Free energy of the spin-½ anisotropic XY model in a field on the CdSO₄ net with two types of bond at T = 6

The infinite CdSO₄ net has sites A and B in each cell (x,y,z). With a bare letter meaning cell 0, the bonds of type 1 are the translates of A–A(0,1,0), A–B and B–B(1,0,0); those of type 2 are the translates of A–B(0,0,−1). Each site has Pauli matrices X, Y, Z, and H is the sum of −2 XᵢXⱼ − YᵢYⱼ over bonds of type 1, XᵢXⱼ + (1/2) YᵢYⱼ over bonds of type 2 and −Zᵢ over sites. Bound f = −T ln tr e^(−H/T) per site.

Bounds are rounded outwards (lower ones down, upper ones up). Gaps and their scale Δ come from the printed numbers, and Δ is rounded up.

Cover the lattice with copies of a tile of N sites. The product of their Gibbs states gives Nf ≤ −T ln tr e^(−H_tile/T) + ⟨cut bonds⟩ (Gibbs–Bogoliubov).

The tile 1 = A, 2 = B has these levels.
even number of ↓: on ↑↑, ↓↓, [−2, −1; −1, 2] gives −√5, √5
odd number of ↓: on ↑↓, ↓↑, [0, −3; −3, 0] gives −3, 3
The trace is e^(1/2) + e^(0.372678) + e^(−0.37268) + e^(−1/2) ≈ 4.3958, and the cut bonds average zero, so f ≤ −4.4419.

The tile 1 = A(0,−1,0), 2 = B(−1,0,0), 3 = A, 4 = B, repeated by (2,0,0), (1,1,0) and (0,0,1), has these levels.
even number of ↓: the characteristic polynomial has the factor E⁶ − 67E⁴ + 851E² − 81, and the levels are −7.072, −4.109, −3, −0.310, 0.310, 3, 4.109, 7.072
odd number of ↓: −7.246, −3.936, −2.827, −0.136, 0.136, 2.827, 3.936, 7.246
With them unrounded, the trace is e^(1.21) + e^(1.18) + e^(0.68) + e^(0.66) + e^(1/2) + … ≈ 20.6205, so f ≤ −4.5394.

These are the bounds from the tiles found to keep the most squared coupling, with times that leave out that search.
N | bonds kept | f ≤ | time
2 | 1 of 4 | −4.4419 | <0.01 s
4 | 3 of 8 | −4.5394 | <0.01 s
6 | 5 of 12 | −4.5711 | <0.01 s
8 | 8 of 16 | −4.6370 | 0.01 s

Now order the sites by z, then y, then x, then letter. Give each a shield, a few earlier sites, and let h be its bonds to earlier sites plus its field. By strong subadditivity, f is at least the mean over sites of ⟨h⟩ − T[S(site and shield) − S(shield)]. Each term alone is at least −T ln λmax(R), where R is e^(−h/T) traced over the site.
A has the earlier neighbours A(0,−1,0), B(0,0,−1), and R has eigenvalues 2.063, 2.120, 2.294, 2.351. Its shield then grows by B(−1,0,0), B(0,1,−1).
B has the earlier neighbours A, B(−1,0,0), and R has eigenvalues 2.028, 2.144, 2.496, 2.612. Its shield then grows by A(1,−1,0), B(1,0,−1).
So −3 ln(2.351 × 2.612) gives f ≥ −5.45. The Markov entropy decomposition instead minimizes that mean over density matrices that agree wherever their images under H's symmetries overlap, with shields grown to k sites. Its gap to the best tiling's f ≤ −4.6370 is given relative to Δ = 0.809, the most that the best lower bound lets f lie below −T ln 2.
k | unknown averages | f ≥ | gap/Δ | time
2 | 30 | −5.2457 | 75% | 0.08 s
3 | 126 | −5.0439 | 50% | 0.1 s
4 | 505 | −4.9674 | 41% | 1 s

These are some uncertified averages in the density matrices that attain those bounds.
average | k = 2 | k = 3 | k = 4
⟨XX⟩ on A, A(0,1,0) | 0.504 | 0.432 | 0.407
⟨YY⟩ on A, A(0,1,0) | 0.094 | 0.113 | 0.125
⟨XX⟩ on A, B | 0.505 | 0.387 | 0.392
⟨YY⟩ on A, B | 0.098 | 0.137 | 0.131
⟨XX⟩ on A, B(0,0,−1) | −0.496 | −0.431 | −0.320
⟨YY⟩ on A, B(0,0,−1) | −0.061 | −0.073 | −0.064
⟨Z⟩ on A | 0.121 | 0.129 | 0.130
⟨XX⟩ on A, B(−1,0,0) | 0.935 | 0.290 | 0.285
⟨XX⟩ on A(0,−1,0), B(0,0,−1) | −0.943 | −0.875 | −0.406

With translations as the only lattice symmetry, k = 3 gives −5.0512. For comparison, the high-temperature series −T ln 2 − (73/16)T⁻¹ + (4241/384)T⁻³ is no bound. It is set beside the bounds on f here.
T | k = 3 ≥ | tiles ≤ | series
24 | −16.855 | −16.760 | −16.825
12 | −8.756 | −8.564 | −8.692
6 | −5.044 | −4.637 | −4.868
3 | −3.824 | −2.941 | −3.191
3/2 | −3.713 | −2.399 | −0.809